Three different atoms in a one-dimensional trap

Atoms A, B and C of masses 3, 4 and 4 move on a continuous line, each in a harmonic trap with ħ = ω = 1. Pairs repel by gδ(x − x′), with g(AB) = 10, g(AC) = 0.5 and g(BC) = 3. E is the third level of odd parity of the internal motion, without the centre of mass's ½.

Bounds are rounded outwards (lower ones down, upper ones up). Gaps come from the printed numbers.

In mass-scaled coordinates this is a plane oscillator, where a pair of reduced mass μ makes a δ line of strength γ = g√μ: 10√(12/7) = 13.093 for AB, 0.5√(12/7) = 0.65465 for AC and 3√2 = 4.2426 for BC. Each ordering fills a wedge of angle φ, with cos²φ = (12/7) × (12/7)/3² = 16/49 (55.150°) for BAC, cos²φ = (12/7) × 2/4² = 3/14 (62.425°) for ABC and cos²φ = (12/7) × 2/4² = 3/14 (62.425°) for ACB. Free levels are 2, 2, 4, 4, 4, 4, 6, 6, …, and hard cores on all three pairs give 1 + 180°/55.150° in BAC, so 4 ≤ E ≤ 4.264.

Weinstein weakens each line by letting it act on only n Hermite modes. With G their free resolvent, each negative eigenvalue of 1/γ + G(ε) is a level lifted above ε. One mode for each line lifts this level by less than 0.01.

Rayleigh–Ritz with polynomials in each wedge's polar coordinates gives upper bounds. Gaps are relative to the shift from 4, about 0.0266.
n | trial functions | lower | upper | gap | time
1 | hard cores | 4.00 | 4.27 | 1015% | 70 ms
2 | 18 | 4.02 | 4.16 | 526% | 70 ms
4 | 60 | 4.026583 | 4.026632 | 0.18% | 90 ms
8 | 126 | 4.0266045 | 4.0266067 | 0.0083% | 0.12 s
16 | 270 | 4.02660640 | 4.02660667 | 0.0010% | 0.24 s
So 4.02660640 ≤ E ≤ 4.02660667. Eight modes give 4.002 without AB (whose trial ⟨V⟩ is 0.006), 4.014 without AC (whose trial ⟨V⟩ is 0.012) and 4.013 without BC (whose trial ⟨V⟩ is 0.008).

The same methods enclose the other low levels of this symmetry.
level | free | bounds (lower at n = 8) | all cores hard
lowest | 2 | [2.789267, 2.789340] | 1 + 180°/62.425° ≈ 3.883 in ABC
second | 2 | [3.559227, 3.559314] | 1 + 180°/62.425° ≈ 3.883 in ACB
fourth | 4 | [4.72554, 4.72578] | 3 + 180°/62.425° ≈ 5.883 in ABC
fifth | 4 | [5.48855, 5.48891] | 3 + 180°/62.425° ≈ 5.883 in ACB
sixth | 4 | [5.618820, 5.618858] | 3 + 180°/55.150° ≈ 6.264 in BAC

Scaling all couplings:
g(AB), g(AC), g(BC) | lower at n = 16 | upper
1, 0.05, 0.3 | 4.0027549 | 4.0027550
5, 0.25, 1.5 | 4.0136056 | 4.0136058
20, 1, 6 | 4.0498783 | 4.0498792
100, 5, 30 | 4.1486727 | 4.1486753